Cutting a C₁₀H₁₀ hydrocarbon with one hexagon into fragments: lower bounds in the extended Hubbard model

The molecule is C₁₀H₁₀, with the SMILES C=CC=C1C=CC(=C)C=C1. Its 10 carbons, numbered in that order, have one π orbital each, and the 10 bonds are 1–2–…–8, 9–10, 4–10 and 7–9. The Hamiltonian is H = −t Σ hᵢⱼ + U Σ nᵢ↑nᵢ↓ + V Σ (nᵢ − 1)(nⱼ − 1), where hᵢⱼ = Σσ (c†ᵢσ cⱼσ + h.c.) hops along a bond. Here t = 1, U = 4 and V = 1.5 on the bonds, so energies are in units of t.

We bound E₀, the lowest energy of this finite lattice model with 10 π electrons, using interacting pieces of at most six atoms.

Bounds are rounded outwards (lower ones down, upper ones up). Gaps and percentages come from the printed numbers.

From above, the best determinant found, which breaks spin symmetry with |n↑ − n↓| up to 0.80, gives −6.436 and a Lanczos vector of spin 0 over 63,504 determinants gives E₀ ≤ −7.390, with a hopping energy of −11.0. For a lower bound, put xᵢ = nᵢ − 1 and qᵢ = xᵢ²/2. Since Σxᵢ = 0, the on-site terms equal 4Σqᵢ. If H is cut into pieces, E₀ is at least the sum of their lowest eigenvalues, each taken over all electron numbers N and spins S (Anderson's bound).

Start with the stars (an atom and its neighbours). A piece that lies inside a larger one is dropped. Each term is shared equally among those of the eight pieces that contain it. Like pieces share a row.

piece | how many | N, S | energy ≥
−h₁₂ − (1/2)h₂₃ + 4q₁ + 2q₂ + (4/3)q₃ + (3/2)x₁x₂ + (3/4)x₂x₃ | 1 | 3, 1/2 | −1.538
−(1/2)(h₂₃ + h₃₄) + 2q₂ + (4/3)q₃ + q₄ + (3/4)(x₂x₃ + x₃x₄) | 1 | 3, 1/2 | −1.034
−(1/2)(h₃₄ + h₄₅ + h₄,₁₀) + (4/3)(q₃ + q₅ + q₁₀) + q₄ + (3/4)(x₃x₄ + x₄x₅ + x₄x₁₀) | 1 | 4, 1 | −1.390
−(1/2)(h₄₅ + h₅₆) + q₄ + (4/3)(q₅ + q₆) + (3/4)(x₄x₅ + x₅x₆) | 2 | 3, 1/2 | −1.096
−(1/2)(h₅₆ + h₆₇) + (4/3)(q₅ + q₆ + q₇) + (3/4)(x₅x₆ + x₆x₇) | 2 | 3, 1/2 | −1.053
−(1/2)(h₆₇ + h₇₉) − h₇₈ + (4/3)(q₆ + q₇ + q₉) + 4q₈ + (3/4)(x₆x₇ + x₇x₉) + (3/2)x₇x₈ | 1 | 4, 1 | −1.834

So E₀ ≥ −1.538 − 1.034 − 1.390 − 2×1.096 − 2×1.053 − 1.834 = −10.094. The pieces' ground states disagree: ⟨h₆₇⟩ is 0.73 in {6, 7, 8, 9} but 1.34 in {5, 6, 7} (the symmetry-averaged trial state has 0.84), and ⟨q₃⟩ is 0.042 in {1, 2, 3} but 0.205 in {2, 3, 4} (the trial state has 0.137). Moving a little of a term to the piece where it contributes the higher energy raises the sum.

The next table tunes the shares, then adds a free-electron piece that spans the whole graph (its minimum is −Σ|one-electron levels|), and then lets overlapping pieces trade terms Sᵢ·Sⱼ, xᵢxⱼ and longer hops that cancel in the sum. A linking piece is a bond that those rings miss, with its neighbours if that makes at most six.

pieces | how many | atoms in each | equal | tuned | free piece | trades | gap/hopping energy | seconds
bonds | 10 | 2 | −17.78 | −17.66 | −11.65 | −11.65 | 39% | 1.5
stars | 8 | 3–4 | −10.10 | −8.52 | −8.52 | −8.49 | 10% | 2.1
connected triples | 12 | 3 | −11.06 | −9.64 | −9.23 | −9.21 | 17% | 2.2
hexagons with linking pieces | 4 | 4–6 | −9.83 | −8.20 | −8.20 | −8.00 | 5.5% | 7.2
connected sets of four | 15 | 4 | −10.99 | −8.35 | −8.35 | −8.06 | 6.1% | 5.7
bonds with all their neighbours | 8 | 4–5 | −10.01 | −8.19 | −8.19 | −7.92 | 4.8% | 5.8

For the bonds with all their neighbours, the three steps remove 69%, 0% and 10% of the equal shares' gap. The bonds with all their neighbours end above the hexagons with linking pieces, although the latter have up to six atoms.

Here is a whole certificate on the hexagons with linking pieces, with the shares from the column “trades” rounded. A piece's slack is its mean in the trial state less its bound.

piece | copies | N, S | energy ≥ | slack
−0.98h₁₂ − 0.13h₁₄ − 0.9h₂₃ − 0.33h₃₄ + 4q₁ + 3.99q₂ + 2.66q₃ + 0.03q₄ + 1.5x₁x₂ + 1.29x₂x₃ − 0.22x₂x₄ + 0.43x₃x₄ + 0.11S₂·S₃ + 0.2S₂·S₄ − 0.23S₃·S₄ | 1 | 4, 0 | −1.665 | 0.046
−0.13h₂₃ − 0.05(h₂₅ + h₂,₁₀) − 0.46h₃₄ − 0.34(h₄₅ + h₄,₁₀) + 0.01q₂ + 1.34q₃ + 3.3q₄ + 0.16(q₅ + q₁₀) + 0.21x₂x₃ + 0.22x₂x₄ + 1.07x₃x₄ + 0.71(x₄x₅ + x₄x₁₀) + 0.17x₅x₁₀ − 0.11S₂·S₃ − 0.2S₂·S₄ + 0.23S₃·S₄ + 0.1(S₄·S₅ + S₄·S₁₀) + 0.13S₅·S₁₀ | 1 | 5, 1/2 | −0.937 | 0.106
−0.42(h₄₅ + h₄,₁₀) − 0.25h₄₇ − 0.97(h₅₆ + h₉,₁₀) + 0.03(h₅₉ + h₆,₁₀) − 0.45(h₆₇ + h₇₉) + 0.67q₄ + 3.84(q₅ + q₁₀) + 3.74(q₆ + q₉) − 0.01q₇ + 0.79(x₄x₅ + x₄x₁₀) + 1.5(x₅x₆ + x₉x₁₀) − 0.17x₅x₁₀ + 0.4(x₆x₇ + x₇x₉) − 0.27x₆x₉ − 0.1(S₄·S₅ + S₄·S₁₀) − 0.13S₅·S₁₀ − 0.19(S₆·S₇ + S₇·S₉) − 0.24S₆·S₉ | 1 | 6, 0 | −2.681 | 0.138
−0.46(h₆₇ + h₇₉) − 0.92h₇₈ + 0.26(q₆ + q₉) + 4.01q₇ + 4q₈ + 1.1(x₆x₇ + x₇x₉) + 0.27x₆x₉ + 1.5x₇x₈ + 0.19(S₆·S₇ + S₇·S₉) + 0.24S₆·S₉ | 1 | 4, 0 | −1.389 | 0.099
−0.02h₁₂ + 0.13h₁₄ + 0.03h₂₃ + 0.05(h₂₅ + h₂,₁₀) − 0.21h₃₄ − 0.24(h₄₅ + h₄,₁₀) + 0.25h₄₇ − 0.03(h₅₆ + h₅₉ + h₆,₁₀ + h₉,₁₀) − 0.09(h₆₇ + h₇₉) − 0.08h₇₈ | 1 | free | −1.345 | 0.238

So E₀ ≥ −1.665 − 0.937 − 2.681 − 1.389 − 1.345 = −8.017. The slacks add up to 0.627, which is this certificate's gap, and 38% of that lies in the free piece. The best entry in the table of all the cuts gives −7.92 ≤ E₀ ≤ −7.390.